Raising a lower bound a few operators at a time: 6 electrons in 5 orbitals of metaboric acid with its O1–H bond stretched to 1.10 Å

Metaboric acid (BHO₂, SMILES OB=O, with its heavy atoms numbered from the left), with its O1–H bond stretched from 0.95 to 1.10 Å. Bond lengths in Å: B–O3 1.20. We keep 6 electrons in 5 localized RHF/6-31G* orbitals, and freeze the other 16. Filled in the mean field: 1 = sp(O3), 2 = σ(O1–H), 3 = π(B–O3). Empty: 4 = σ*(O1–H), 5 = π*(B–O3).

Let a_p and b_p remove an up and a down electron from orbital p, and E_pq = a_p†a_q + b_p†b_q. Then H = Σ h_pq E_pq + ½ Σ (pq|rs) (E_pq E_rs − δ_qr E_ps) is defined by these rounded integrals, with h_pq = h_qp and (pq|rs) = (qp|rs) = (rs|pq). Any others are set to zero. That can drop small repulsion integrals, apart from their mean field, which we add to h. With that and the rounding, this H is only a model of the active space. Energies are in millihartree.
h11 = −3115, h22 = −2414, h33 = −2748, h44 = −1488, h55 = −1889, h12 = −2, h13 = −1, h14 = 4, h15 = −7, h23 = 2, h24 = −169, h25 = −4, h34 = −44, h35 = 372, h45 = 62
(11|11) = 868, (11|22) = 175, (11|33) = 628, (11|44) = 161, (11|55) = 419, (22|22) = 760, (22|33) = 208, (22|44) = 660, (22|55) = 306, (33|33) = 646, (33|44) = 189, (33|55) = 463, (44|44) = 667, (44|55) = 268, (55|55) = 476
(13|13) = 61, (15|15) = 32, (23|23) = 2, (24|24) = 178, (25|25) = 19, (34|34) = 2, (35|35) = 109, (45|45) = 8
(11|14) = −6, (11|15) = 4, (11|24) = 17, (11|25) = −17, (11|34) = 22, (11|35) = −180, (11|45) = −14, (22|14) = 3, (22|23) = 18, (22|24) = 90, (22|25) = 75, (22|34) = −10, (22|35) = 41, (22|45) = 36, (33|14) = −3, (33|15) = 2, (33|23) = −5, (33|24) = 23, (33|25) = −21, (33|34) = 20, (33|35) = −130, (33|45) = −12, (44|12) = −2, (44|14) = 4, (44|15) = 2, (44|23) = 18, (44|24) = −5, (44|25) = 61, (44|34) = −15, (44|35) = 33, (44|45) = 23, (55|12) = 2, (55|23) = −10, (55|24) = 52, (55|25) = −19, (55|34) = 7, (55|45) = −2
(13|14) = 3, (13|15) = −39, (14|15) = −2, (14|35) = 2, (15|24) = −2, (15|25) = 2, (23|24) = −3, (23|25) = 5, (23|35) = −4, (24|25) = 18, (24|34) = 8, (24|35) = 9, (24|45) = 28, (25|35) = −3, (25|45) = 9, (34|35) = −9, (35|45) = 5

E₀ is the lowest energy of this finite-basis H for N↑ = 3 up and N↓ = 3 down electrons. Write u_p = a_p†a_p and d_p = b_p†b_p for the occupations. ⟨H⟩ is linear in the moments, the expectation values of normal-ordered products, which make up the reduced density matrices (RDMs). As H is real, we can take the state to be real, so that a product and its adjoint have the same moment. We also average every state over exchanging up and down, so that ⟨d1⟩ = ⟨u1⟩ and so on. Minimizing ⟨H⟩ over all values of the moments that meet a chosen set of necessary conditions is a semidefinite program, and gives a lower bound (the variational 2-RDM method, or bootstrap).

The N-representability conditions that we impose are:
- Sum rules: ⟨(N↑ − 3)X⟩ = ⟨(N↓ − 3)X⟩ = 0, where X is 1, a_p†a_q or b_p†b_q.
- Box bounds: a product of occupations has a moment between 0 and 1, and any other moment is within ±0.5.
- ⟨A†A⟩ ≥ 0 for each single operator A that is a product of one or two creators or annihilators.
- The square O†O has ⟨O†O⟩ ≥ 0 for every real combination O of the operators in a chosen basis, so that their moment matrix ⟨A†B⟩ is positive semidefinite. It has a block for each way of changing N↑ and N↓, up to exchanging them: a†a (with b†b and 1), a†b, aa, ba, a†a†, a†b†, a and a†. Complete blocks give the P (pair), Q (hole pair) and G (particle–hole) conditions.

This H is small enough to diagonalize, so we do that first. To make a trial state, we take the main kets of the exact lowest state, and optimize and round their amplitudes. This trial state, which we don't normalize, gives an upper bound. In its kets, pq creates the singlet pair a_p†b_q† + a_q†b_p†, and pp creates a_p†b_p†.
ψ = 200|11 22 33⟩ − 22|11 33 44⟩ − 21|11 22 55⟩ + 5|11 22 35⟩ + 3|11 22 45⟩ − 3|22 33 55⟩ + 2|11 23 44⟩ − 2|11 24 33⟩ + 2|11 44 55⟩ − |11 24 35⟩ − |11 33 45⟩ − |11 33 55⟩
Its energy is U ≈ −10394.090, and its correlation energy, counted from its first ket, is 32. The orbitals hold 2.00, 1.98, 1.98, 0.02 and 0.02 electrons. By the gap we mean U minus the lower bound, and by a gain or loss a rise or fall of the lower bound. We also solve with complete blocks beforehand, and use that bound and E₀ to judge our progress and decide when to stop.

We start with the operators that act only within orbitals {1}, {2, 4} or {3, 5}:
Complete blocks: a, a†
Block a†a: 1, u1, u2, a2†a4, u3, a3†a5, a4†a2, u4, a5†a3, u5, d1, d2, b2†b4, d3, b3†b5, b4†b2, d4, b5†b3, d5
Block a†b: a1†b1, a2†b2, a2†b4, a3†b3, a3†b5, a4†b2, a4†b4, a5†b3, a5†b5
Block aa: a4a2, a5a3
Block ba: b1a1, b2a2, b4a2, b3a3, b5a3, b2a4, b4a4, b3a5, b5a5
Block a†a†: a2†a4†, a3†a5†
Block a†b†: a1†b1†, a2†b2†, a2†b4†, a3†b3†, a3†b5†, a4†b2†, a4†b4†, a5†b3†, a5†b5†
The bound is then −11904.

At each step we look for single operators or small groups that would rule out the current minimizer, and shortlist them, mainly by cheap estimates that use ψ. We try each candidate by solving again, and keep the one that raises the bound most per operator. Those that we show or work through are picked afterwards: the winner, and a sample that favours large gains and violations. Choices are made before rounding, and ties or very near ties are broken arbitrarily. Gains, losses and computed bounds follow from the rounded gaps, so a very small gain or loss shows as zero. Moments, matrix entries, weights and other diagnostics are each rounded from unrounded values, so they can disagree in the last digits, or show as zero when small. Numbers are computed in floating point unless they are called proved. Proved bounds are rounded outwards, and the windows between them come from the printed numbers, as do percentages. By the minimizer we mean the optimal moments, taken near their analytic centre if they aren't unique.

The dual solution is a certificate: it writes ⟨H⟩ as the bound plus nonnegative terms, such as weighted squares. A term's slack is its value in ψ, so the slacks add up to the gap and show where the bound, or ψ, falls short. In a tight certificate, an operator's square can therefore have a large weight only if the operator nearly annihilates ψ. A certificate's split into squares isn't unique, so squares that we quote in different places can come from different splits.

Step 1. The gap is 1510. We try 30 candidates, and show 9.
Slack in each block or other part of the certificate, leaving out any that rounds to zero: box bounds 1461, a†a 4, ba 2, a†b† 2, a 18, a† 23.
Terms with most slack, taking at most one from each block: 339(0.5 + ⟨d2a2†a5⟩) has 169; 283(0.5 + ⟨d4a2†a5⟩) has 141.
(a) The minimizer has ⟨d3a3†a4⟩ = −0.5 (0.00 in ψ; coefficient 80 in ⟨H⟩, counting every term with this moment), ⟨u2a3†a4⟩ = 0.5 (0.00 in ψ; coefficient −28 in ⟨H⟩), ⟨u2⟩ = 0.97, ⟨u3⟩ = 0.97, ⟨u4⟩ = 0.03, ⟨u2d3⟩ = 0.97 and ⟨u3u4⟩ = 0.00. For O = a3†a4 − 0.7 u2 + 0.7 d3,
⟨O†O⟩ = [⟨u4⟩ − ⟨u3u4⟩] + 0.49⟨u2⟩ + 0.49⟨u3⟩ − 1.4⟨u2a3†a4⟩ + 1.4⟨d3a3†a4⟩ − 0.98⟨u2d3⟩ = 0.03 + 0.48 + 0.48 − 0.70 − 0.70 − 0.95 = −1.36, against 0.01 in ψ.
Adding a3†a4 would constrain ⟨d4a3†a4⟩, ⟨u1a3†a4⟩, ⟨d2a3†a4⟩, ⟨d1a3†a4⟩ and 7 more, whose box-bound terms have slack 44 + 34 + 34 + 30 + 131 = 273. It gains 276.
(b) The minimizer has ⟨d4a2†a5⟩ = −0.5 (0.00 in ψ; coefficient 244 in ⟨H⟩), ⟨d5a2†a5⟩ = 0.5 (0.00 in ψ; coefficient −76 in ⟨H⟩), ⟨u5⟩ = 0.03, ⟨u2u5⟩ = 0.00 and ⟨u4u5⟩ = 0.03. For O = a2†a5 + 0.7 d4 − 0.7 d5,
⟨O†O⟩ = [⟨u5⟩ − ⟨u2u5⟩] + 0.49⟨u4⟩ + 0.49⟨u5⟩ + 1.4⟨d4a2†a5⟩ − 1.4⟨d5a2†a5⟩ − 0.98⟨u4u5⟩ = 0.03 + 0.01 + 0.01 − 0.70 − 0.70 − 0.03 = −1.38, against 0.01 in ψ.
Adding a2†a5 would constrain ⟨d2a2†a5⟩, ⟨d4a2†a5⟩, ⟨u4a2†a5⟩, ⟨u2a4†a5⟩ and 8 more, whose box-bound terms have slack 169 + 141 + 100 + 42 + 154 = 606. It gains 633.
(c) The minimizer has ⟨a2†b4†b2a5⟩ = −0.5 (0.00 in ψ; coefficient 72 in ⟨H⟩), ⟨u2d4⟩ = 0.00 and ⟨u2d5⟩ = 0.00. For O = b4a2 + b2a5,
⟨O†O⟩ = ⟨u2d4⟩ + ⟨u2d5⟩ + 2⟨a2†b4†b2a5⟩ = 0.00 + 0.00 − 1.00 = −1.00, against 0.01 in ψ.
Adding b2a5 would constrain ⟨d2a2†a5⟩, ⟨d2a4†a5⟩, ⟨a2†b5†b4a4⟩, ⟨a2†b4†b2a5⟩ and 4 more, whose box-bound terms have slack 169 + 76 + 56 + 36 + 53 = 390. It gains 346.
Gains from other candidates: a2†a3 → 212; b2†b5 → 633; b3†b4 → 276; b5†b2 → 544; a1†a2† and a4†a5† → 138; a5†b2† → 434.
We keep a2†a5, which moves an electron from π*(B–O3) to σ(O1–H). Since a2†a5 takes an electron from the nearly empty π*(B–O3), it nearly annihilates ψ, and its square averages to only 0.0002 there. The new certificate has a2†a5 in the square of a2†a5 + 0.84 u2 + 0.12 b2†b4 − 1.44 + …, with weight 300, and its cross terms with a2†a5 supply all of the coefficient 72 of ⟨a2†b4†b2a5⟩ in ⟨H⟩.

Step 2. The gap is 877. We try 30 candidates, and show 11.
Slack by part: box bounds 855, single operators 1, a†a 10, ba 1, a†b† 1, a 8, a† 1.
Terms with most slack: 152(0.5 + ⟨d2a4†a5⟩) has 76; 112(0.5 + ⟨a2†b4†b5a4⟩) has 56.
(a) The minimizer has ⟨u1a3†a4⟩ = −0.5 (0.00 in ψ; coefficient 76 in ⟨H⟩), ⟨u1⟩ = 1.00, ⟨u3⟩ = 0.98, ⟨u4⟩ = 0.02, ⟨u1u3⟩ = 0.98, ⟨u1u4⟩ = 0.02 and ⟨a3†a4⟩ = 0.12. For O = a1†a3† + a1†a4†,
⟨O†O⟩ = [1 − ⟨u1⟩ − ⟨u3⟩ + ⟨u1u3⟩] + [1 − ⟨u1⟩ − ⟨u4⟩ + ⟨u1u4⟩] + 2[⟨u1a3†a4⟩ − ⟨a3†a4⟩] = 0.00 + 0.00 − 1.24 = −1.24, against less than 0.01 in ψ.
Adding a1†a3† and a1†a4† would constrain ⟨u1a3†a4⟩ and ⟨u4a1†a2⟩, whose box-bound terms have slack 34 + 4 = 38. They gain 44, and separately they gain 0 and 4.
(b) The minimizer has ⟨d3a4†a5⟩ = 0.5 (0.00 in ψ; coefficient −48 in ⟨H⟩), ⟨d2a4†a5⟩ = −0.5 (0.00 in ψ; coefficient 144 in ⟨H⟩), ⟨u2⟩ = 0.98, ⟨u5⟩ = 0.02, ⟨u2u3⟩ = 0.98 and ⟨u4u5⟩ = 0.02. For O = a4†a5 + 0.7 d2 − 0.7 d3,
⟨O†O⟩ = [⟨u5⟩ − ⟨u4u5⟩] + 0.49⟨u2⟩ + 0.49⟨u3⟩ + 1.4⟨d2a4†a5⟩ − 1.4⟨d3a4†a5⟩ − 0.98⟨u2u3⟩ = 0.00 + 0.48 + 0.48 − 0.70 − 0.70 − 0.96 = −1.40, against 0.02 in ψ.
Adding a4†a5 would constrain ⟨d2a4†a5⟩, ⟨a2†b4†b5a4⟩, ⟨a2†b5†b4a4⟩, ⟨d4a4†a5⟩ and 5 more, whose box-bound terms have slack 76 + 56 + 56 + 50 + 82 = 320. It gains 335.
(c) The minimizer has ⟨d3a3†a4⟩ = −0.5 (0.00 in ψ; coefficient 80 in ⟨H⟩), ⟨d2a3†a4⟩ = 0.5 (0.00 in ψ; coefficient −40 in ⟨H⟩) and ⟨u3u4⟩ = 0.00. For O = a3†a4 − 0.7 d2 + 0.7 d3,
⟨O†O⟩ = [⟨u4⟩ − ⟨u3u4⟩] + 0.49⟨u2⟩ + 0.49⟨u3⟩ − 1.4⟨d2a3†a4⟩ + 1.4⟨d3a3†a4⟩ − 0.98⟨u2u3⟩ = 0.02 + 0.48 + 0.48 − 0.70 − 0.70 − 0.96 = −1.38, against 0.01 in ψ.
Adding a3†a4 would constrain ⟨d4a3†a4⟩, ⟨u1a3†a4⟩, ⟨d2a3†a4⟩, ⟨d1a3†a4⟩ and 7 more, whose box-bound terms have slack 44 + 34 + 34 + 30 + 131 = 273. It gains 292.
Gains from other candidates: a4†a3 → 241; b1†b4 → 64; b3†b4 → 289; b4†b5 → 334; b5†b4 → 328; b4a3 → 179; b3a4 → 179; a3†b4† → 171.
We keep a4†a5, which moves an electron from π*(B–O3) to σ*(O1–H). Since a4†a5 takes an electron from the nearly empty π*(B–O3), it nearly annihilates ψ, and its square averages to only 0.012 there. The new certificate has a4†a5 in the square of a2†a4 + 0.59 u2 + 0.45 a4†a5 + 0.12 b2†b4 − 0.84 + …, with weight 1059, and its cross terms with a4†a5 supply all of the coefficient 112 of ⟨a2†b5†b4a4⟩ in ⟨H⟩.

Step 3. The gap is 542. We try 29 candidates, and show 11.
(a) The minimizer has ⟨u1a3†a4⟩ = −0.5 (0.00 in ψ; coefficient 76 in ⟨H⟩), ⟨d2a3†a4⟩ = 0.5 (0.00 in ψ; coefficient −40 in ⟨H⟩), ⟨u1⟩ = 1.00, ⟨u2⟩ = 0.99, ⟨u4⟩ = 0.01, ⟨u1d2⟩ = 0.99 and ⟨u3u4⟩ = 0.01. For O = a3†a4 + 0.7 u1 − 0.7 d2,
⟨O†O⟩ = [⟨u4⟩ − ⟨u3u4⟩] + 0.49⟨u1⟩ + 0.49⟨u2⟩ + 1.4⟨u1a3†a4⟩ − 1.4⟨d2a3†a4⟩ − 0.98⟨u1d2⟩ = 0.00 + 0.49 + 0.49 − 0.70 − 0.70 − 0.97 = −1.39, against 0.01 in ψ.
Adding a3†a4 would constrain ⟨d4a3†a4⟩, ⟨u2a3†a4⟩, ⟨d2a3†a4⟩, ⟨d1a3†a4⟩ and 7 more, whose box-bound terms have slack 44 + 37 + 34 + 30 + 128 = 273. It gains 271.
(b) The minimizer has ⟨d1a1†a4⟩ = 0.5 (0.00 in ψ; coefficient −24 in ⟨H⟩), ⟨u2a1†a4⟩ = −0.5 (0.00 in ψ; coefficient 12 in ⟨H⟩) and ⟨u1u4⟩ = 0.01. For O = b1†b4 − 0.7 u1 + 0.7 d2,
⟨O†O⟩ = [⟨u4⟩ − ⟨u1u4⟩] + 0.49⟨u1⟩ + 0.49⟨u2⟩ − 1.4⟨d1a1†a4⟩ + 1.4⟨u2a1†a4⟩ − 0.98⟨u1d2⟩ = 0.00 + 0.49 + 0.49 − 0.70 − 0.70 − 0.97 = −1.39, against 0.01 in ψ.
Adding b1†b4 would constrain ⟨d1a1†a4⟩, ⟨d4a1†a4⟩, ⟨u2a1†a4⟩, ⟨u3a1†a4⟩ and 7 more, whose box-bound terms have slack 12 + 8 + 6 + 6 + 32 = 64. It gains 64.
(c) The minimizer has ⟨a2†b4†b3a4⟩ = −0.5 (0.00 in ψ; coefficient 32 in ⟨H⟩) and ⟨u2u4⟩ = 0.00. For O = a2†a4 + b3†b4,
⟨O†O⟩ = [⟨u4⟩ − ⟨u2u4⟩] + [⟨u4⟩ − ⟨u3u4⟩] + 2⟨a2†b4†b3a4⟩ = 0.01 + 0.00 − 1.00 = −0.99, against 0.01 in ψ.
Adding b3†b4 would constrain ⟨d4a3†a4⟩, ⟨u2a3†a4⟩, ⟨d2a3†a4⟩, ⟨d1a3†a4⟩ and 7 more, whose box-bound terms have slack 44 + 37 + 34 + 30 + 128 = 273. It gains 270.
Gains from other candidates: a1†a4 → 64; a4†a3 → 225; b3†b2 → 181; b4†b3 → 222; b5†b4 → 2; a3†b4 → 147; b2a3, b4a3 and b3a4 → 213; b3a4 → 147.
We keep a3†a4, which moves an electron from σ*(O1–H) to π(B–O3).

Step 4. The gap is 271.3. We try 32 candidates, and show 11.
Slack by part: box bounds 262, single operators 1, a†a 7, ba 1.
Terms with most slack: 72(0.5 + ⟨d2a2†a3⟩) has 36; 72(0.5 + ⟨d4a2†a3⟩) has 36.
(a) The minimizer has ⟨u3a1†a4⟩ = 0.5 (0.00 in ψ; coefficient −12 in ⟨H⟩), ⟨d2a1†a4⟩ = −0.5 (0.00 in ψ; coefficient 12 in ⟨H⟩), ⟨u2⟩ = 0.99, ⟨u3⟩ = 0.98, ⟨u4⟩ = 0.01, ⟨u1u4⟩ = 0.01 and ⟨u2d3⟩ = 0.98. For O = b1†b4 + 0.7 u2 − 0.7 d3,
⟨O†O⟩ = [⟨u4⟩ − ⟨u1u4⟩] + 0.49⟨u2⟩ + 0.49⟨u3⟩ + 1.4⟨d2a1†a4⟩ − 1.4⟨u3a1†a4⟩ − 0.98⟨u2d3⟩ = 0.00 + 0.49 + 0.48 − 0.70 − 0.70 − 0.96 = −1.39, against 0.01 in ψ.
Adding b1†b4 would constrain ⟨d1a1†a4⟩, ⟨d4a1†a4⟩, ⟨u2a1†a4⟩, ⟨u3a1†a4⟩ and 7 more, whose box-bound terms have slack 12 + 8 + 6 + 6 + 32 = 64. It gains 64.0.
(b) The minimizer has ⟨d4a2†a3⟩ = −0.5 (0.00 in ψ; coefficient 72 in ⟨H⟩), ⟨u2d4⟩ = 0.00 and ⟨u3d4⟩ = 0.00. For O = b4a2 + b4a3,
⟨O†O⟩ = ⟨u2d4⟩ + ⟨u3d4⟩ + 2⟨d4a2†a3⟩ = 0.00 + 0.00 − 1.00 = −1.00, against 0.01 in ψ.
Adding b4a3 would constrain ⟨d4a2†a3⟩, ⟨a1†b1†b4a3⟩ and ⟨a2†b2†b4a3⟩, whose box-bound terms have slack 36 + 6 + 6 = 48. It gains 48.0.
(c) The minimizer has ⟨d3a2†a3⟩ = 0.5 (0.00 in ψ; coefficient −20 in ⟨H⟩), ⟨d2a2†a3⟩ = −0.5 (0.00 in ψ; coefficient 72 in ⟨H⟩) and ⟨u2u3⟩ = 0.98. For O = b2†b3 + 0.7 u2 − 0.7 u3,
⟨O†O⟩ = [⟨u3⟩ − ⟨u2u3⟩] + 0.49⟨u2⟩ + 0.49⟨u3⟩ + 1.4⟨d2a2†a3⟩ − 1.4⟨d3a2†a3⟩ − 0.98⟨u2u3⟩ = 0.00 + 0.49 + 0.48 − 0.70 − 0.70 − 0.96 = −1.39, against 0.03 in ψ.
Adding b2†b3 would constrain ⟨d2a2†a3⟩, ⟨d4a2†a3⟩, ⟨d5a2†a3⟩, ⟨d3a2†a3⟩ and 4 more, whose box-bound terms have slack 36 + 36 + 20 + 10 + 28 = 130. It gains 131.6.
Gains from other candidates: a1†a5 → 32.2; a2†a3 → 131.3; a3†a2 → 130.2; b1†b5 → 35.8; b3†b2 → 130.0; a3†b2 → 59.5; a1†b5†, a2†b5† and a4†b1† → 72.1; a3†b2† → 60.0.
We keep b2†b3, which moves an electron from π(B–O3) to σ(O1–H).

In tables, O combines the new operators, and perhaps some already in the basis, so that its square has a negative average at the minimizer.

Step 5. The gap is 139.7. We try 32 candidates, and show 6.
Slack by part: box bounds 132, a†a 6, ba 1, a†b† 1.
The off-diagonal moments that lower the minimizer's energy most, relative to ψ, are ⟨d1a3†a5⟩ = 0.040 (0.022 in ψ; coefficient −720 in ⟨H⟩), ⟨d1a1†a4⟩ = 0.5 (0.00 in ψ; coefficient −24 in ⟨H⟩), ⟨d3a3†a5⟩ = 0.046 (0.024 in ψ; coefficient −520 in ⟨H⟩) and ⟨u1a3†a5⟩ = 0.040 (0.022 in ψ; coefficient −564 in ⟨H⟩).
add | O | ⟨O†O⟩ | in ψ | gain
a1†a4 | a1†a4 + 0.7 u2 − 0.7 d1 | −1.4 | 0.01 | 63.9
a1†a4, b1†b5, b5†b1 | a1†a4 + a2†a4 − 0.9 b1†b5 − 0.5 b5†b1 | −3.5 | 0.26 | 111.6
b1†b4 | b1†b4 − 0.7 u1 + 0.7 d2 | −1.4 | 0.01 | 63.9
a1†b4 | a1†b1 + a1†b4 | −1.0 | 0 | 24.1
a1†b2† | a1†b2† + a4†b2† | −1.0 | <0.01 | 10.0
a4†b1† | a1†b1† − a4†b1† | −1.0 | <0.01 | 23.7
We keep a1†a4, which moves an electron from σ*(O1–H) to sp(O3).

Step 6. The gap is 75.8. We try 30 candidates, and show 11.
Slack by part: box bounds 68, a†a 6, ba 1, a†b† 1.
(a) The minimizer has ⟨u2a1†a5⟩ = 0.5 (0.00 in ψ; coefficient 0 in ⟨H⟩), ⟨u1⟩ = 1.00, ⟨u5⟩ = 0.02, ⟨u1u2⟩ = 0.99, ⟨u2u5⟩ = 0.01 and ⟨a1†a5⟩ = −0.03. For O = a2†a1 + a2†a5,
⟨O†O⟩ = [⟨u1⟩ − ⟨u1u2⟩] + [⟨u5⟩ − ⟨u2u5⟩] + 2[⟨a1†a5⟩ − ⟨u2a1†a5⟩] = 0.01 + 0.01 − 1.06 = −1.04, against 0.01 in ψ.
Adding a2†a1 would constrain ⟨u2a1†a5⟩, ⟨a1†a4†a5a2⟩, ⟨d4a1†a2⟩ and ⟨d5a1†a2⟩, whose box-bound terms have slack 4 + 4 + 4 + 4 = 16. It gains 16.1.
(b) The minimizer has ⟨d1a1†a5⟩ = −0.5 (0.00 in ψ; coefficient 16 in ⟨H⟩), ⟨u1d1⟩ = 1.00 and ⟨u1d5⟩ = 0.02. For O = a1†b1† + a5†b1†,
⟨O†O⟩ = [1 − 2⟨u1⟩ + ⟨u1d1⟩] + [1 − ⟨u1⟩ − ⟨u5⟩ + ⟨u1d5⟩] + 2[⟨d1a1†a5⟩ − ⟨a1†a5⟩] = 0.00 + 0.00 − 0.94 = −0.94, against less than 0.001 in ψ.
Adding a5†b1† would constrain ⟨d1a1†a5⟩ and ⟨d5a1†a5⟩, whose box-bound terms have slack 4 + 4 = 8. It gains 7.8.
(c) The minimizer has ⟨a1†b4†b2a5⟩ = 0.5 (0.00 in ψ; coefficient −8 in ⟨H⟩), ⟨a1†b5†b2a5⟩ = −0.5 (0.00 in ψ; coefficient 8 in ⟨H⟩), ⟨u4⟩ = 0.01, ⟨u1u5⟩ = 0.02, ⟨u2u4⟩ = 0.00, ⟨a4†a5⟩ = 0.00 and ⟨u2a4†a5⟩ = 0.00. For O = b1†b5 − 0.7 a2†a4 + 0.7 a2†a5,
⟨O†O⟩ = [⟨u5⟩ − ⟨u1u5⟩] + 0.49[⟨u4⟩ − ⟨u2u4⟩] + 0.49[⟨u5⟩ − ⟨u2u5⟩] − 1.4⟨a1†b4†b2a5⟩ + 1.4⟨a1†b5†b2a5⟩ − 0.98[⟨a4†a5⟩ − ⟨u2a4†a5⟩] = 0.00 + 0.00 + 0.00 − 0.70 − 0.70 + 0.00 = −1.40, against 0.01 in ψ.
Adding b1†b5 would constrain ⟨d1a1†a5⟩, ⟨u2a1†a5⟩, ⟨a1†a4†a5a2⟩, ⟨a1†a2†a5a4⟩ and 6 more, whose box-bound terms have slack 4 + 4 + 4 + 4 + 24 = 40. It gains 40.0.
Gains from other candidates: a1†a5 → 32.2; b1†b2 → 8.0; b2†b1 → 7.9; a1†b2 → 4.0; a1†b5 → 7.7; a3†b4 → 6.1; b1a5 → 6.8; a1†b5† → 7.8.
We keep b1†b5, which moves an electron from π*(B–O3) to sp(O3). The new certificate has b1†b5 in the square of b1†b5 − 0.09 d2 − 0.07 d5 + 0.23 + …, with weight 181.

Step 7. The gap is 35.8. We try 29 candidates, and show 7.
Slack by part: box bounds 28.0, single operators 0.1, a†a 6.5, a†b 0.1, ba 0.5, a†b† 0.6.
Terms with most slack: 12(0.5 + ⟨a1†b3†b1a4⟩) has 6; 12(0.5 + ⟨a1†b1†b4a3⟩) has 6; 8.0(0.5 − ⟨d4a1†a2⟩) has 4.0.
(a) The minimizer has ⟨d4a1†a2⟩ = 0.5 (0.00 in ψ; coefficient −8 in ⟨H⟩), ⟨u1⟩ = 1.00, ⟨u4⟩ = 0.01 and ⟨u1u2⟩ = 0.99. For O = a2†a1 − d4,
⟨O†O⟩ = [⟨u1⟩ − ⟨u1u2⟩] + ⟨u4⟩ − 2⟨d4a1†a2⟩ = 0.01 + 0.01 − 1.00 = −0.98, against 0.02 in ψ.
Adding a2†a1 would constrain ⟨d4a1†a2⟩ and ⟨d5a1†a2⟩, whose box-bound terms have slack 4.0 + 4.0 = 8.0. It gains 7.9.
(b) The minimizer has ⟨u2⟩ = 0.99. For O = a1†a2 − d4,
⟨O†O⟩ = [⟨u2⟩ − ⟨u1u2⟩] + ⟨u4⟩ − 2⟨d4a1†a2⟩ = 0.00 + 0.01 − 1.00 = −0.99, against 0.01 in ψ.
Adding a1†a2 would constrain ⟨d4a1†a2⟩ and ⟨d5a1†a2⟩, whose box-bound terms have slack 4.0 + 4.0 = 8.0. It gains 8.1.
Gains from other candidates: b1†b2 → 8.0; a3†b4 → 6.0; b1a4 → 4.0; b3a4 → 5.2; a4†b3† → 6.2.
We keep a1†a2, which moves an electron from σ(O1–H) to sp(O3).

Step 8. The gap is 27.72. We try 29 candidates, and show 13.
(a) The minimizer has ⟨a1†b1†b4a3⟩ = −0.5 (0.00 in ψ; coefficient 12 in ⟨H⟩), ⟨u1d1⟩ = 1.00 and ⟨u3d4⟩ = 0.01. For O = b3a4 + 0.4 b1a1,
⟨O†O⟩ = ⟨u3d4⟩ + 0.16⟨u1d1⟩ + 0.8⟨a1†b1†b4a3⟩ = 0.01 + 0.16 − 0.40 = −0.23, against 0.17 in ψ.
Adding b3a4 would constrain ⟨a1†b1†b4a3⟩, whose box-bound term has slack 6.0. It gains 5.20.
(b) The minimizer has ⟨a1†b1†b5a4⟩ = 0.5 (0.00 in ψ; coefficient −8 in ⟨H⟩), ⟨u1⟩ = 1.00, ⟨u4⟩ = 0.01, ⟨u1u4⟩ = 0.01 and ⟨u1u5⟩ = 0.02. For O = a1†a4 − 0.4 b5†b1,
⟨O†O⟩ = [⟨u4⟩ − ⟨u1u4⟩] + 0.16[⟨u1⟩ − ⟨u1u5⟩] − 0.8⟨a1†b1†b5a4⟩ = 0.00 + 0.16 − 0.40 = −0.24, against 0.16 in ψ.
Adding b5†b1 would constrain ⟨a1†b1†b5a4⟩ and ⟨a1†b2†b5a5⟩, whose box-bound terms have slack 4.0 + 4.0 = 8.0. It gains 7.74.
Gains from other candidates: a1†a3 and b1†b4 → 6.19; b1†b3 → 6.00; b3†b1 → 5.99; a1†b4 and a3†b1 → 5.96; a3†b4 → 6.06; b2a1 → 3.41; b1a2 → 3.41; b5a4 → 4.56; a1†b2† → 3.96; a1†b3† and a4†b1† → 6.04; a4†b3† → 6.24.
We keep b5†b1, which moves an electron from sp(O3) to π*(B–O3).

Step 9. The gap is 19.98. We try 28 candidates, and show 8.
Terms with most slack: 12(0.5 + ⟨a1†b3†b1a4⟩) has 6; 12(0.5 + ⟨a1†b1†b4a3⟩) has 6.
Off the diagonal, the energy is lowered most by ⟨d1a3†a5⟩ = 0.041 (0.022 in ψ; coefficient −720 in ⟨H⟩), ⟨d3a3†a5⟩ = 0.046 (0.024 in ψ; coefficient −520 in ⟨H⟩), ⟨u1a3†a5⟩ = 0.041 (0.022 in ψ; coefficient −564 in ⟨H⟩) and ⟨a3†a4⟩ = 0.05 (0.00 in ψ; coefficient −176 in ⟨H⟩).
add | O | ⟨O†O⟩ | in ψ | gain
b1†b3 | a1†a4 + b1†b3 | −1.0 | <0.01 | 6.01
a2†b5 | a4†b4 − 0.8 a2†b5 | −0.023 | 0.0006 | 0.57
a3†b4 | a1†b1 − a3†b4 | −1.0 | <0.01 | 6.10
a4†b3 | a1†b1 − 0.4 a4†b3 | −0.24 | 0.16 | 6.08
b4a3 | b4a3 + 0.4 b1a1 | −0.23 | 0.17 | 5.18
b4a5 | b2a4 + 0.8 b4a5 | −0.025 | 0.0008 | 0.79
a3†b4† | a1†b1† + a3†b4† | −1.0 | 0.01 | 6.19
a4†b3† | a1†b1† + a4†b3† | −1.0 | 0.01 | 6.19
We keep a3†b4†, which puts a pair into π(B–O3) and σ*(O1–H).

Step 10. The gap is 13.79. We try 30 candidates, and show 10.
Terms with most slack: 12(0.5 + ⟨a1†b3†b1a4⟩) has 6.0; the square of a2†a4 + 0.59 u2 + 0.45 a4†a5 − 0.75 + … with weight 888 has 3.3.
(a) The minimizer has ⟨a1†b3†b1a4⟩ = −0.5 (0.00 in ψ; coefficient 12 in ⟨H⟩), ⟨u1⟩ = 1.00, ⟨u4⟩ = 0.01, ⟨u1d1⟩ = 1.00 and ⟨u3d4⟩ = 0.01. For O = a1†b1 − a3†b4,
⟨O†O⟩ = [⟨u1⟩ − ⟨u1d1⟩] + [⟨u4⟩ − ⟨u3d4⟩] + 2⟨a1†b3†b1a4⟩ = 0.00 + 0.00 − 1.00 = −1.00, against less than 0.01 in ψ.
Adding a3†b4 would constrain ⟨a1†b3†b1a4⟩, whose box-bound term has slack 6.0. It gains 6.23.
(b) The minimizer has ⟨u3⟩ = 0.98. For O = a1†b1 − 0.4 a4†b3,
⟨O†O⟩ = [⟨u1⟩ − ⟨u1d1⟩] + 0.16[⟨u3⟩ − ⟨u3d4⟩] + 0.8⟨a1†b3†b1a4⟩ = 0.00 + 0.16 − 0.40 = −0.24, against 0.16 in ψ.
Adding a4†b3 would constrain ⟨a1†b3†b1a4⟩, whose box-bound term has slack 6.0. It gains 6.11.
(c) The minimizer has ⟨u1d3⟩ = 0.98 and ⟨u1d4⟩ = 0.01. For O = a1†b3† + a4†b1†,
⟨O†O⟩ = [1 − ⟨u1⟩ − ⟨u3⟩ + ⟨u1d3⟩] + [1 − ⟨u1⟩ − ⟨u4⟩ + ⟨u1d4⟩] + 2⟨a1†b3†b1a4⟩ = 0.00 + 0.00 − 1.00 = −1.00, against less than 0.01 in ψ.
Adding a1†b3† and a4†b1† would constrain ⟨a1†b3†b1a4⟩, whose box-bound term has slack 6.0. They gain 6.16, and separately they gain 0.08 and 0.08.
Gains from other candidates: a4†a1 and b3†b1 → 4.65; b1†b3 → 6.01; b3†b2 → 0.25; a2†b5 → 0.56; b3a1 and b1a4 → 4.67; b5a4 → 0.78; b4a5 → 0.78.
We keep a3†b4, which moves an electron from σ*(O1–H) to π(B–O3) and flips its spin. The new certificate has a3†b4 in the square of a3†b5 − 0.71 a3†b4 + 0.22 a5†b5 + 0.12 a1†b1 + …, with weight 68, and its cross terms with a3†b4 supply all of the coefficient 12 of ⟨a1†b3†b1a4⟩ in ⟨H⟩.

If a square averages to −v at the minimizer, forcing it up to zero should raise the bound by about kv²/2, where k is its stiffness. A new operator often gains more than that, since it allows other squares too. One extra solve gives the stiffness of every square: 1/k = gᵀ(∇²Φ)⁻¹g, where g is the gradient of that average with respect to the independent moments, and Φ = −μ Σ log det is the interior-point solver's barrier, summed over the blocks and scalar inequalities, at the central path's point with μ = gap/200. These estimates can be a poor guide, so we leave them out at steps where box bounds account for much of the gap, and out of a step's table, or its set of worked examples, if that has an estimate far above the gap.

Step 11. The gap is 7.56. We try 29 candidates, and show 11.
Slack by part: single operators 0.1, a†a 6.2, a†b 0.2, ba 0.4, a†b† 0.7.
(a) The minimizer has ⟨a2†b2†b5a4⟩ = −0.06 (−0.01 in ψ; coefficient 72 in ⟨H⟩). For A = a2†a4, B = a2†a5, C = b4†b2 and D = b5†b2,
⟨A†A⟩ = ⟨u4⟩ − ⟨u2u4⟩ = 0.0123
⟨A†B⟩ = ⟨a4†a5⟩ − ⟨u2a4†a5⟩ = 0.0049, ⟨B†B⟩ = ⟨u5⟩ − ⟨u2u5⟩ = 0.008
⟨A†C⟩ = ⟨a2†b2†b4a4⟩ = −0.103, ⟨B†C⟩ = ⟨a2†b2†b5a4⟩ = −0.056, ⟨C†C⟩ = ⟨u2⟩ − ⟨u2u4⟩ = 0.99
⟨A†D⟩ = ⟨a2†b2†b5a4⟩ = −0.056, ⟨B†D⟩ = ⟨a2†b2†b5a5⟩ = −0.042, ⟨C†D⟩ = −⟨u2a4†a5⟩ = 0.00, ⟨D†D⟩ = ⟨u2⟩ − ⟨u2u5⟩ = 0.98
So O = A + 0.5B + 0.13C + 0.1D has ⟨O†O⟩ = −0.0037, against 0.0090 in ψ.
Adding b5†b2 would give the enlarged matrix the lowest eigenvalue −0.0059, whose eigenvector's square has stiffness 28000, which suggests a gain of 0.49. It gains 1.80.
(b) The minimizer has ⟨a2†b4†b5a4⟩ = −0.022 (0.000 in ψ; coefficient 112 in ⟨H⟩), ⟨u4⟩ = 0.013, ⟨u2u4⟩ = 0.001 and ⟨u4u5⟩ = 0.007. For O = a5†a4 + 0.9 b2†b4,
⟨O†O⟩ = [⟨u4⟩ − ⟨u4u5⟩] + 0.81[⟨u4⟩ − ⟨u2u4⟩] + 1.8⟨a2†b4†b5a4⟩ = 0.006 + 0.010 − 0.040 = −0.024, against 0.022 in ψ.
Adding a5†a4 would give eigenvalue −0.022 and stiffness 670, so we expect 0.16. It gains 1.53.
Gains from other candidates: a4†a3 → 0.79; a2†b5 → 0.77; a5†b2 → 1.00; a3a2 and a4a3 → 0.65; a4a3 → 0.23; b3a2 → 0.42; a1†a2† → 0.05; a4†b5† → 1.66; a5†b4† → 1.66.
We keep b5†b2, which moves an electron from σ(O1–H) to π*(B–O3).

Step 12. The gap is 5.76. We try 26 candidates, and show 9.
add | lowest eigenvector of the enlarged matrix | eigenvalue −v | eigenvector's square in ψ | k | kv²/2 | gain
a5†a2 | 0.9 b1†b5 + 0.3 a1†a4 + 0.2 b2†b4 + 0.06 a5†a2 + … | −0.0036 | 0.0045 | 25000 | 0.16 | 0.28
a5†a4 | 0.7 a5†a4 + 0.7 b2†b4 + 0.2 b1†b5 − 0.1 b3†b5 + … | −0.035 | 0.0076 | 700 | 0.43 | 1.49
b3†b2 | 0.7 b3†b2 − 0.7 b1†b5 − 0.3 a3†a5 + 0.05 b4†b2 + … | −0.036 | 0.0077 | 290 | 0.19 | 0.37
b5†b4 | 0.7 a2†a4 + 0.7 b5†b4 − 0.1 a3†a5 + 0.07 b4†b2 + … | −0.034 | 0.0075 | 350 | 0.20 | 1.53
a2†b5 | 0.7 a2†b5 − 0.6 a4†b4 + 0.3 a3†b3 + … | −0.038 | 0.0005 | 1100 | 0.79 | 1.27
a3a2 | a4a2 − 0.05 a3a2 + 0.03 a5a3 | −0.0019 | 0.0031 | 35000 | 0.06 | 0.08
b5a4 | 0.7 b4a2 + 0.7 b5a4 − 0.07 b5a5 − 0.04 b3a3 + … | −0.034 | 0.0007 | 1100 | 0.64 | 1.31
b4a5 | 0.7 b2a4 + 0.7 b4a5 − 0.07 b5a5 − 0.04 b3a3 + … | −0.034 | 0.0007 | 1100 | 0.64 | 1.31
a1†a2† | 0.7 a1†a2† + 0.7 a3†a5† + … | −0.035 | 0.0002 | 220 | 0.13 | 0.11
We keep b5†b4, which moves an electron from σ*(O1–H) to π*(B–O3). The new certificate has b5†b4 in the square of a2†a4 + 0.83 d2 + 0.7 d4 + 0.61 b5†b4 + …, with weight 80, and its cross terms with b5†b4 supply 99 of the coefficient 112 of ⟨a2†b4†b5a4⟩ in ⟨H⟩.

Step 13. The gap is 4.23. We try 30 candidates, and show 6.
Slack by part: single operators 0.06, a†a 3.48, a†b 0.20, ba 0.12, a†b† 0.36, a† 0.01.
Terms with most slack: the square of d2 + 0.67 d4 + 0.67 a2†a4 − 0.73 + … with weight 268 has 0.9; the square of a1†b1† + 0.54 a2†b2† + 0.24 a3†b5† − 0.21 a3†b3† + … with weight 303 has 0.22.
add | eigenvector | −v | in ψ | k | kv²/2 | gain
b3†b2 | 0.7 b3†b2 − 0.6 b1†b5 − 0.3 a3†a5 + 0.04 b5†b4 + … | −0.037 | 0.0068 | 320 | 0.22 | 0.43
b4†b3 | 0.5 a3†a5 + 0.5 d4 − 0.4 d3 − 0.07 b4†b3 + … | −0.0047 | 0.0041 | 13000 | 0.14 | 0.96
a4†b3 | 0.5 a3†b3 − 0.5 a4†b4 + 0.5 a3†b5 + 0.08 a4†b3 + … | −0.0049 | 0.0041 | 17000 | 0.20 | 0.55
a3a2, a5a2, a4a3 | 0.8 a4a2 + 0.4 a5a2 + 0.3 a4a3 − 0.3 a5a3 + … | −0.0037 | 0.0034 | 53000 | 0.36 | 0.43
b3a2 | 0.7 b4a2 − 0.6 b4a4 + 0.3 b5a3 − 0.05 b3a2 + … | −0.0027 | 0.0026 | 56000 | 0.20 | 0.31
a5†b4† | 0.6 a3†b3† − 0.6 a5†b3† − 0.3 a2†b2† − 0.07 a5†b4† + … | −0.0037 | 0.0034 | 48000 | 0.33 | 0.50
We keep b4†b3, which moves an electron from π(B–O3) to σ*(O1–H).

Step 14. The gap is 3.27. We try 30 candidates, and show 7.
add | eigenvector | −v | in ψ | k | kv²/2 | gain
a1†a5 | 0.7 a1†a5 + 0.7 a3†a4 + 0.03 b5†b2 + 0.03 b5†b1 + … | −0.19 | 0.002 | 0.90 | 0.02 | 0.64
a3†a1 | 0.7 a4†a5 − 0.7 a3†a1 − 0.1 a2†a5 + … | −0.18 | 0.012 | 0.92 | 0.01 | 0.06
a5†a2 | b1†b5 + 0.2 b2†b4 + 0.2 a1†a4 + 0.07 a5†a2 + … | −0.0050 | 0.0055 | 18000 | 0.23 | 0.40
a2†b5 | 0.8 a3†b3 + 0.6 a2†b5 + 0.07 a2†b4 − 0.06 a4†b4 + … | −0.011 | 0.0004 | 1300 | 0.08 | 0.18
a1†a2† | 0.7 a3†a5† + 0.7 a1†a2† + … | −0.025 | 0.0002 | 170 | 0.05 | 0.06
a1†a4† | 0.7 a1†a4† − 0.7 a3†a5† + … | −0.19 | <0.001 | 0.90 | 0.02 | 0.03
a3†b2† | 0.8 a5†b3† − 0.6 a3†b2† − 0.06 a2†b2† + 0.04 a3†b3† + … | −0.012 | 0.0004 | 350 | 0.03 | 0.17
We keep a1†a5, which moves an electron from π*(B–O3) to sp(O3). To see why a1†a5 and b5†b1 go together, note that a1†a5|22 33 55⟩ = b5†b1|11 22 33⟩. These kets have amplitudes −3 and 200 in ψ, so they cancel in a1†a5 + 0.015 b5†b1. Its square averages to 0.0000029 in ψ, against 0.00022 for a1†a5 alone. The new certificate has a1†a5 in the square of a1†a5 − 0.14 u2 − 0.11 b3†b5 + 0.14 + …, with weight 584.

Step 15. The gap is 2.627. We try 31 candidates, and show 8.
Terms with most slack: the square of d2 + 0.96 u4 + 0.75 a2†a4 − 1.7 + … with weight 346 has 0.7; the square of a2†b2† + 0.38 a1†b1† + 0.11 a4†b4† − 0.1 a4†b2† + … with weight 255 has 0.20.
add | eigenvector | −v | in ψ | k | kv²/2 | gain
a3†a2 | 0.6 a3†a2 − 0.6 b3†b5 − 0.3 a1†a5 + 0.2 a1†a2 + … | −0.015 | 0.0052 | 300 | 0.034 | 0.162
b3†b2 | 0.7 a3†a5 − 0.6 b3†b2 + 0.3 b1†b5 + 0.07 b5†b3 + … | −0.015 | 0.0050 | 200 | 0.023 | 0.177
a2†b5 | 0.8 a3†b3 + 0.6 a2†b5 + 0.07 a2†b4 − 0.04 a4†b4 + … | −0.012 | 0.0004 | 930 | 0.067 | 0.124
b5a2, b5a4, b4a5 | 0.5 b5a5 − 0.5 b4a2 − 0.4 b4a4 − 0.3 b5a2 + … | −0.0017 | 0.00094 | 47000 | 0.068 | 0.188
b5a2, b4a5 | 0.7 b4a2 − 0.5 b5a5 + 0.3 b4a4 + 0.3 b5a2 + … | −0.0013 | 0.00084 | 80000 | 0.068 | 0.146
b5a4, b2a5 | 0.7 b2a4 − 0.5 b5a5 + 0.3 b4a4 + 0.3 b2a5 + … | −0.0013 | 0.00084 | 80000 | 0.068 | 0.146
a4†b5† | 0.6 a3†b3† + 0.6 a1†b1† − 0.5 a2†b2† − 0.03 a4†b5† + … | −0.00061 | 0.00047 | 350000 | 0.065 | 0.132
a5†b4† | 0.6 a1†b1† + 0.6 a3†b3† − 0.5 a2†b2† − 0.03 a5†b4† + … | −0.00070 | 0.00069 | 200000 | 0.049 | 0.123
We keep b3†b2, which moves an electron from σ(O1–H) to π(B–O3).

Steps 16 to 20, showing only what we keep:
step | gap | add | O | ⟨O†O⟩ | in ψ | gain
16 | 2.450 | a4†b5† | a1†b1† + 0.8 a3†b3† + 0.1 a5†b5† − 0.03 a4†b5† | −0.00063 | 0.00047 | 0.145
17 | 2.305 | b5a2, b5a4, b2a5 | b2a4 + 0.3 b5a4 + 0.3 b2a5 − 0.3 b3a5 + 0.2 b5a2 | −0.0010 | 0.0011 | 0.243
18 | 2.062 | b4†b1 | (no short one found with round coefficients and a sizeable violation) | – | – | 0.108
19 | 1.954 | a2†a3 | a1†a4 − 0.8 a2†a3 | −0.012 | 0.0077 | 0.092
20 | 1.862 | a5†b4† | a2†b2† − 0.2 a3†b3† + 0.11 a4†b4† + 0.02 a5†b4† + 0.015 a4†b5† | −0.00017 | 0.00047 | 0.083

With 22 operators added, the bound is −10395.869 and the gap is 1.779. We stop here to keep the program small.

To judge what completing one block would gain, we can add up kv²/2 over the negative eigenvectors that it would have at the last minimizer:
block | lowest eigenvalue | Σ kv²/2 | gain
a†a | −0.029 | 0.022 | 0.382
a†b | −0.0036 | <0.001 | 0.252
aa | −0.00022 | 0.007 | 0.008
ba | −0.00078 | <0.001 | 0.072
a†a† | −0.029 | 0.024 | 0.100
a†b† | −0.0033 | <0.001 | 0.278
Completing every block, which gives all of P, Q and G, would leave a gap of 1.081. Adding the T1 and T2 conditions as well, ⟨O†O + OO†⟩ ≥ 0 for every cubic O, would leave 0.421.

A cheaper search takes the candidate with the highest score per operator at each step, without trying the others. Let −v be the lowest eigenvalue that the candidate's block would have at the minimizer, and s the average in ψ of that eigenvector's square. From the same start, each score picks up to 13 operators, and stops sooner if it finds no candidate that fits. These are its picks, and the gap after each:
By the violation v: a3†a4 → 1234; a2†a5 → 585; a1†a4 → 521; b1†b5 → 481; a3†a2 → 351; a5†a4 → 41.5; b1†b2 → 33.3; a3†b4 → 26.96; a3†b4† → 20.20; b5†b1 → 12.23; b5a2 → 8.90; a2†b5† → 7.51; a2†a3 → 6.24.
By the relative violation v/(v + s): a1†a2† → 1504; a1†a5† → 1472; a1†a4† → 1450; a1†a3† → 1406; a1†b5 → 1398; a1†b4 → 1350; a2†a3† → 1269; a1†b3† → 1269; a1†b4† → 1233; a3†b1† → 1227; a5†b1† → 1223; a3†a4† → 1137; a2†b1 → 1127.
By their product v²/(v + s): a3†a4 → 1234; a2†a5 → 585; a1†a4 → 521; b1†b5 → 481; a3†a2 → 351; a5†a4 → 41.5; b1†b2 → 33.3; b1†b3 → 27.30; a3†b4† → 20.35; b5†b1 → 12.38; b5a2 → 9.01; a2†b5† → 8.05; a3†b1† → 7.98.
The search above left 3.27 after 13 operators.

The sum-of-squares certificate for the conditions that we chose, rounded to rational numbers and verified in exact arithmetic, proves E₀ ≥ −10395.869. These are some of its main squares:
weight | operator | slack
1254 | d2 + 0.76 d4 + 0.24 u4 − 0.98 + … | 0.29
731 | a2†a4 − 0.34 d4 − 0.23 d5 − 0.23 d3 + … | 0.28
596 | a2†b2† + 0.11 a4†b4† + 0.03 a4†b2† + … | 0.18
508 | u2 + 0.85 u4 + 0.66 a3†a5 − 1.2 + … | 0.23
233 | a3†a5 + 0.32 u3 + 0.27 u5 − 0.39 + … | 0.14
144 | u5 + 0.86 b2†b4 + 0.78 b3†b5 + 0.7 u3 + … | 0.09
Note that d2|11 22 33⟩ = |11 22 33⟩. So this ket of ψ is annihilated by d2 − 1. Its square averages to 0.012 in ψ, against 1.0 for d2 alone.

With the trial state, we have proved −10395.869 ≤ E₀ ≤ −10394.090, a window of 1.779, or 5.6% of ψ's correlation energy. Our earlier diagonalization gave E₀ ≈ −10394.511, so the lower bound is off by 1.358 and the upper by 0.421.